Ising model on the triangular bilayer, with J₁, J₁′, J₂, J₄ and J₄′

The infinite triangular bilayer consists of the integer points (x, y, z) with z = 0 or 1, with metric R² = x² + xy + y² + z². Each site has a spin σ = ±1, and H = Σ J σᵢσⱼ, counting each pair once, with couplings labelled by symmetry class.

class | R² | example | pairs per site
1 | 1 | (0,0,0) to (1,0,0), Δz = 0 | 3
1′ | 1 | (0,0,0) to (0,0,1), Δz = ±1 | 1/2
2 | 2 | (0,0,0) to (1,0,1) | 3
4 | 4 | (0,0,0) to (2,0,0), Δz = 0 | 3
4′ | 4 | (0,0,0) to (1,1,1), Δz = ±1 | 3

Bound the ground-state energy per site, E₀, for (J₁, J₁′, J₂, J₄, J₄′) = (8, 2, −5, 3, −2), (4, −3, −1, 1, 1), (3, −1, 2, 1, −1), (3, 1, −2, 1, 1) and (−12, 9, −9, 11, 2).

With spatial averages C = ⟨σᵢσⱼ⟩, the energy per site is E = 3J₁C₁ + (1/2)J₁′C₁′ + 3J₂C₂ + 3J₄C₄ + 3J₄′C₄′. An inequality that holds in every state of a small cluster can be averaged over all the cluster's symmetry images. That makes it a linear constraint on these moments in any configuration, periodic or not. Below, a, b, c, … are the values on a cluster's sites, in order, and brackets give the classes of their pairs. Each step adds a constraint that the last optimum violates, and minimizes E again. The steps were picked from a wider search, with the final certificate known.

For (8, 2, −5, 3, −2), E = 24C₁ + C₁′ − 15C₂ + 9C₄ − 6C₄′. Term by term, E ≥ −55 at the moments (C₁, C₁′, C₂, C₄, C₄′) = (−1, −1, 1, −1, 1).
On the equilateral triangle a (0,0,0), b (1,0,0), c (0,1,0) [all pairs in class 1], ⟨(a+b+c)²⟩ = 3 + 6C₁ ≥ 1, as the sum is odd, so L₁ = 1 + 3C₁ ≥ 0. It was −2 at the last optimum; now linear programming gives E ≥ −39 at (−1/3, −1, 1, −1, 1).
On the right triangle a (0,0,0), b (2,0,0), c (1,0,1) [ac, bc in class 2; ab in 4], (a+b−c)² ≥ 1 gives L₂ = 1 − 2C₂ + C₄ ≥ 0. It was −2; now E ≥ −24 at (−1/3, −1, 0, −1, 1).
On (0,0,0), (1,0,0), (1,1,1) [ab in 1; bc in 2; ac in 4′], (a+b−c)² ≥ 1 gives L₃ = 1 + C₁ − C₂ − C₄′ ≥ 0. It was −1/3; now E ≥ −22 at (−1/3, −1, 0, −1, 2/3).
On (0,0,0), (2,0,0), (0,2,0) [all pairs in class 4], (a+b+c)² ≥ 1 gives L₄ = 1 + 3C₄ ≥ 0. It was −2; now E ≥ −19 at (−1/3, −1, 1/3, −1/3, 1/3).
On a (1,0,0), b (0,1,0), c (1,1,0), d (0,0,1), e (2,0,1) [ab, ac, bc in 1; ad, ae, bd, ce in 2; de in 4; be, cd in 4′], ⟨(a+b+c−d−e)²⟩ = 5 + 6C₁ − 8C₂ + 2C₄ − 4C₄′ ≥ 1, so L₅ = 2 + 3C₁ − 4C₂ + C₄ − 2C₄′ ≥ 0. It was −4/3; now E ≥ −15 at (−1/3, −1, 1/3, −1/3, −1/3).
The certificate is E + 15 = 5L₁ + (3/2)L₂ + (3/2)L₄ + 3L₅ + (1 + C₁′), in which no term is negative. From above, a search of periodic cells suggests σ = −1 only where x − y + 2z ≡ 0, 1 mod 4 (8-site cell). Per cell 16 of 24, 4 of 4, 8 of 24, 16 of 24 and 16 of 24 pairs are antiparallel, which matches the optimum, so E₀ = −15.
Relative to the ordering energy (a uniformly random configuration’s energy minus this one’s), 15, the gap went 267%, 160%, 60%, 47%, 27%, 0, and dropping one constraint reopens it to 63% (L₁), 6.7% (L₂), 20% (L₄) or 27% (L₅). For general couplings the multipliers are (2J₁ + 3J₄′)/2 on L₁, (6J₄′ − 3J₂)/2 on L₂, (J₂ + 2J₄ − J₄′)/2 on L₄, −3J₄′/2 on L₅ and J₁′/2 on (1 + C₁′). Varying J₁′ alone, the proof holds for J₁′ ≥ 0. Below 0 the structure is beaten by σ = +1 only where x − y − z ≡ 0 mod 3 (6-site cell), with moments (−1/3, −1/3, 1/3, −1/3, −1/3).

For (4, −3, −1, 1, 1), E = 12C₁ − (3/2)C₁′ − 3C₂ + 3C₄ + 3C₄′. With L₁ to L₅, E ≥ −21/2 at (−1/3, 1, 1/3, −1/3, −1).
On (0,0,0), (1,0,0), (0,0,1) [ab in 1; ac in 1′; bc in 2], (a+b−c)² ≥ 1 gives L₆ = 1 + C₁ − C₁′ − C₂ ≥ 0. It was −2/3; now E ≥ −19/2 at (−1/3, 1/3, 1/3, −1/3, −1).
On the tetrahedron a (0,0,1), b (0,0,0), c (2,−1,1), d (1,1,0) [ab in 1′; bc, cd, da in 4′], one of a = b, b ≠ c, c ≠ d, d ≠ a must fail. Their failure rates obey (1 − C₁′)/2 + 3(1 + C₄′)/2 ≥ 1, or L₇ = 2 − C₁′ + 3C₄′ ≥ 0. It was −4/3; now E ≥ −49/6 at (−1/3, 1/3, 1/3, −1/3, −5/9).
On a (0,0,0), b (1,0,0), c (0,1,0), d (0,0,1), e (1,0,1) [ab, ac, bc, de in 1; ad, be in 1′; ae, bd, cd, ce in 2], ⟨(a+b+c−d−e)²⟩ = 5 + 8C₁ − 4C₁′ − 8C₂ ≥ 1, so L₈ = 1 + 2C₁ − C₁′ − 2C₂ ≥ 0. It was −2/3; now E ≥ −47/6 at (−1/3, −1/3, 1/3, −1/3, −7/9).
The certificate is E + 47/6 = (11/3)L₁ + L₂ + (2/3)L₄ + L₇ + (1/2)L₈. Take σ = −1 only at (0,0,0), (2,0,0), (0,1,0), (0,0,1), (1,0,1), (0,2,1), with periods (1,1,0), (3,−3,0) (12-site cell). Per cell 24 of 36, 4 of 6, 12 of 36, 24 of 36 and 32 of 36 pairs are antiparallel, which matches the optimum, so E₀ = −47/6.
Relative to the ordering energy, 47/6, the gap went 34%, 21%, 4.3%, 0, and dropping one constraint reopens it to 85% (L₁), 8.5% (L₂), 17% (L₄), 8.5% (L₇) or 4.3% (L₈). As C₁′ = −1/3 + (2/3)L₁ + L₂ − (1/3)L₄ − L₈, any configuration within ε of E₀ has −1/3 − 2ε ≤ C₁′ ≤ −1/3 + ε.

For (3, −1, 2, 1, −1), E = 9C₁ − (1/2)C₁′ + 6C₂ + 3C₄ − 3C₄′. With L₁ to L₈, E ≥ −27/2 at (−1/3, 1, −1, −1/3, 1).
On the sites of L₂, (a+b+c)² ≥ 1 gives L₉ = 1 + 2C₂ + C₄ ≥ 0. It was −4/3; now E ≥ −19/2 at (−1/3, 1, −1, 1, 1).
The certificate is E + 19/2 = 3L₁ + 3L₉ + (1/2)(1 − C₁′) + 3(1 − C₄′). Take σ = −1 only where x − y ≡ 0 mod 3 (6-site cell). Per cell 12 of 18, 0 of 3, 12 of 18, 12 of 18 and 0 of 18 pairs are antiparallel, and the moments are (−1/3, 1, −1/3, −1/3, 1), so E₀ = −19/2.
Relative to the ordering energy, 19/2, the gap went 42%, 0, and dropping one constraint reopens it to 63% (L₁) or 42% (L₉). The simpler choice of σ = −1 only where y ≡ 0 mod 2 (4-site cell) has moments (−1/3, 1, −1/3, 1, −1/3), so the certificate's nonzero terms are L₉ = 4/3 and 1 − C₄′ = 4/3, and it lies 3·(4/3) + 3·(4/3) = 8 above the lower bound.

For (3, 1, −2, 1, 1), E = 9C₁ + (1/2)C₁′ − 6C₂ + 3C₄ + 3C₄′. With L₁ to L₉, E ≥ −19/2 at (−1/3, −1, 2/3, 1/3, −1).
The certificate is E + 19/2 = 3L₁ + 3L₂ + (1/2)(1 + C₁′) + 3(1 + C₄′). Take σ = −1 only at (0,0,0), (1,0,1), (0,1,1), with periods (1,1,0), (−1,2,0) (6-site cell). Per cell 12 of 18, 3 of 3, 6 of 18, 12 of 18 and 18 of 18 pairs are antiparallel, and the moments are (−1/3, −1, 1/3, −1/3, −1), so E₀ = −19/2.
Relative to the ordering energy, 19/2, dropping one constraint reopens the gap to 42% (L₁) or 21% (L₂). The simpler choice of σ = −1 only where y + z ≡ 0 mod 2 (4-site cell) has moments (−1/3, −1, 1/3, 1, 1/3), so the certificate's nonzero terms are L₂ = 4/3 and 1 + C₄′ = 4/3, and it lies 3·(4/3) + 3·(4/3) = 8 above the lower bound.

For (−12, 9, −9, 11, 2), E = −36C₁ + (9/2)C₁′ − 27C₂ + 33C₄ + 6C₄′. With L₁ to L₉, E ≥ −133/2 at (1, −1, 1/3, −1/3, −1).
On (0,0,0), (1,0,0), (2,0,0) [ab, bc in 1; ac in 4], (a−b+c)² ≥ 1 gives L₁₀ = 1 − 2C₁ + C₄ ≥ 0. It was −4/3; now E ≥ −85/2 at (1/3, −1, 1/3, −1/3, −1).
On the sites of L₃, (a−b+c)² ≥ 1 gives L₁₁ = 1 − C₁ − C₂ + C₄′ ≥ 0. It was −2/3; now E ≥ −77/2 at (1/3, −1, 1/3, −1/3, −1/3).
On the sites of L₆, (a−b+c)² ≥ 1 gives L₁₂ = 1 − C₁ + C₁′ − C₂ ≥ 0. It was −2/3; now E ≥ −71/2 at (1/3, −1/3, 1/3, −1/3, −1/3).
On a (−1,0,0), b (0,0,0), c (1,0,0), d (0,0,1), e (0,1,1) [ab, bc, de in 1; bd in 1′; ad, be, cd, ce in 2; ac in 4; ae in 4′], ⟨(a−b+c−d+e)²⟩ = 5 − 6C₁ + 2C₁′ − 4C₂ + 2C₄ + 2C₄′ ≥ 1, so L₁₃ = 2 − 3C₁ + C₁′ − 2C₂ + C₄ + C₄′ ≥ 0. It was −2/3; now E ≥ −65/2 at (1/3, 1/3, 1/3, −1/3, −1/3).
On a (0,0,0), b (1,0,0), c (2,0,0), d (0,1,0), e (1,1,0), f (0,2,0), g (1,−1,1), k (2,−1,1), l (0,0,1), m (1,0,1), o (2,0,1), add these lines, whose means follow the arrows:
  −(ab + ad + bc + bd + be + ce + df + ef + gm + km + lm + mo) → −12C₁
  2bm → 2C₁′
  −(am + bg + bk + bl + bo + cm + dm + em) → −8C₂
  ac + af + cf + lo → 4C₄
  ak + cg + dg + do + ek + el → 6C₄′
Over 2¹¹ states the least sum is −8, so L₁₄ = 4 − 6C₁ + C₁′ − 4C₂ + 2C₄ + 3C₄′ ≥ 0. It was −2/3; now E ≥ −32 at (1/3, 0, 1/3, −1/3, 0).
On a cluster of 18 sites, optimized weights (not listed), checked on all 2¹⁸ states, give L₁₅ = 33 − 45C₁ + 10C₁′ − 28C₂ + 36C₄ + 10C₄′ ≥ 0. It was −10/3; now E ≥ −123/4 at (1/3, 1/2, 1/3, −1/3, −1/6).
The certificate is E + 123/4 = (27/4)L₂ + (21/16)L₄ + (117/16)L₁₀ + (3/4)L₁₄ + (3/8)L₁₅. Take σ = −1 only where x − y − z ≡ 0, 1, 2, 3 mod 8 (16-site cell). Per cell 16 of 48, 2 of 8, 16 of 48, 32 of 48 and 28 of 48 pairs are antiparallel, which matches the optimum, so E₀ = −123/4.
Relative to the ordering energy, 123/4, the gap went 116%, 38%, 25%, 15%, 5.7%, 4.1%, 0, and dropping one constraint reopens it to 7.0% (L₂), 5.0% (L₄), 13% (L₁₀), 0.81% (L₁₄) or 4.1% (L₁₅). The simpler choice of σ = −1 only where y ≡ 0, 1 mod 4 (8-site cell) has moments (1/3, 1, 1/3, −1/3, −1/3), so the certificate's nonzero term is L₁₅ = 10/3, and it lies (3/8)·(10/3) = 5/4 above the lower bound.

The searches whose results were kept took 2 s.